Resonant atoms and molecules on the diamond lattice at filling 2

Each site of the infinite diamond lattice holds any number of atoms a and molecules b, with n = n_a + 2n_b. A site has 4 neighbours.
H = −Σ_⟨ij⟩ K_ij + Σ u_i, with K_ij = a_i†a_j + ½b_i†b_j + h.c. and u = 8n(n − 1) − 4(b†a² + h.c.).
Bound e, the lowest energy per site at mean density ⟨n⟩ = 2.

Bounds and percentage ranges are rounded outwards (lower ends down, upper ends up). Gaps and other percentages come from the printed numbers.

Anderson's bound writes H as a sum of overlapping cluster Hamiltonians h, each at least its lowest level. A chemical potential handles the density: replacing u by v = u − 13n shifts e by −26. Each h conserves N = Σ n, so small N can be diagonalized (levels at or near the minimum are rounded down, to certified floors). For the tail of large N, h is bounded by a sum of one-site floors, since ±K_ij ≤ n_i + n_j, and b†a² + h.c. ≤ 4n_b + ¼n_a(n_a − 1) gives u ≥ −15n + 7n².
A bond has h = −K₁₂ + ¼(v₁ + v₂). For N = 0…7 the lowest levels are 0, −4.25, −7.4, −8.797, −8.8489, −6.615, −2.694, 3.174. For whole n the floor is 1.75n² − 8n ≥ 5n − 24 on each end, so h ≥ 5N − 48, which is at least −8 from N = 8 on. So e ≥ 26 + 2 × (−8.8489) ≥ 8.302.

For the star of bonds around a site, let h be 0.62u − 10.84n at the centre, plus the mean of 0.38u − 5.38n − 2K over its 4 neighbours. For N = 0…13 the lowest levels are 0, −10.944, −15.596, −17.402, −19.019, −20.443, −21.632, −22.372, −22.859, −23.12, −23.1217, −22.538, −21.623, −20.417, and none is below −18.900 from there to N = 23. For whole n the floor is 4.34n² − 22.14n ≥ 3.9n − 39.06 on the centre and 0.665n² − 3.27n ≥ 3.9n − 19.225 on each of 4 tips, so h ≥ 3.9N − 115.96, which is at least −22.36 from N = 24 on. The stars add up to H with u replaced by u − 16.22n, so e ≥ 32.44 − 23.1217 ≥ 9.318.

Trial states bound e from above. The best Gutzwiller product of one-site states that was found has probabilities P(0), P(1), … ≈ 0.002, 0.108, 0.780, 0.107, 0.003, <0.001, … with |⟨a⟩| = 0.79 and |⟨b⟩| = 0.12. From its unrounded amplitudes, on-site energy 12.5538 and hopping −2.5385 give e ≤ 10.016. Products of clusters of 2 sites, holding 1/4 of the bonds, give 9.955. Those of 3 sites, holding 1/3 of the bonds, give 9.933. A pair gas starts from n = 2 everywhere, each site in its lowest state, with energy 10.3431. Exciting a bond to the normalized first-order correction to its two sites costs Δ = 18.15, with matrix element τ = 2.025. Let ψ be the square root of a distribution that excites disjoint bonds with weight y² each, y = 0.1. As ψ ≥ 0 and no off-diagonal element of H is positive, other hops can be dropped, and a bond that is excited with probability w adds at most w(Δ − 2τ/y). The monomer–dimer recursion gives w ≥ 0.009353. With 2 bonds per site that adds at most −0.4180, so e ≤ 9.926.

In the table, a cluster's bonds first have equal weights within a class, each with its share of its ends. Then each u, n and bond gets its own weight. The chemical potential is optimized for every entry. Sectors up to the listed N are certified one by one, on symmetric states, which hold the lowest level by Perron–Frobenius. Gaps from the reweighted bounds to 9.926 are relative to T = 0.758, the size of the retained hopping energy in the pair gas.
clusters | sites | N ≤ | states in the largest sector | e ≥ (equal) | e ≥ (reweighted) | gap | seconds
bonds | 2 | 18 | 195 | 8.302 | 8.302 | 214% | 0.1
pairs of adjacent bonds | 3 | 13 | 844 | 8.814 | 8.860 | 141% | 0.4
stars | 5 | 25 | 164655 | 9.270 | 9.318 | 80% | 91

Once averaged over the lattice's symmetries, a state has the same ⟨n⟩, ⟨u⟩ and ⟨K⟩ throughout each class, and reweighting exploits that. The optimum of the equally weighted stars has these uncertified averages:
part | averages | its best share of the class's u or K
α: 1 site of degree 4 | ⟨n⟩ = 2.00, ⟨u⟩ = 12.53 | 0.62
β: 4 sites of degree 1 | ⟨n⟩ = 2.00, ⟨u⟩ = 11.80 | 0.38
4 bonds α–β | ⟨K⟩ = 1.45 | 1.00
After reweighting, ⟨u⟩ = 12.28 on sites and ⟨K⟩ = 1.48 on bonds. Leaving the weights of n or of u unoptimized gives 9.291 or 9.270. With all weights free, also making equivalent sites agree on every P(n) up to n = 5 gives 9.331. At the reweighted optimum (9.318) the 5-site cluster has N = 10. Thus 9.331 ≤ e ≤ 9.926, and the Gutzwiller bound is too high by 11% to 91% of T.

With the hopping scaled by s, using reweighted pairs of adjacent bonds:
s | e ≥ | Gutzwiller e ≤
1/4 | 10.278 (limited by the tail) | 10.344
1/2 | 10.050 | 10.344
3/4 | 9.595 | 10.344
5/4 | 7.848 | 9.190
3/2 | 6.616 | 8.097
2 | 3.731 | 5.457
As e is concave in s, the true hopping energy at s = 1 is at least (3.731 − 9.926)/1 = −6.195 and at most (9.926 − 10.278)/0.75 < −0.469.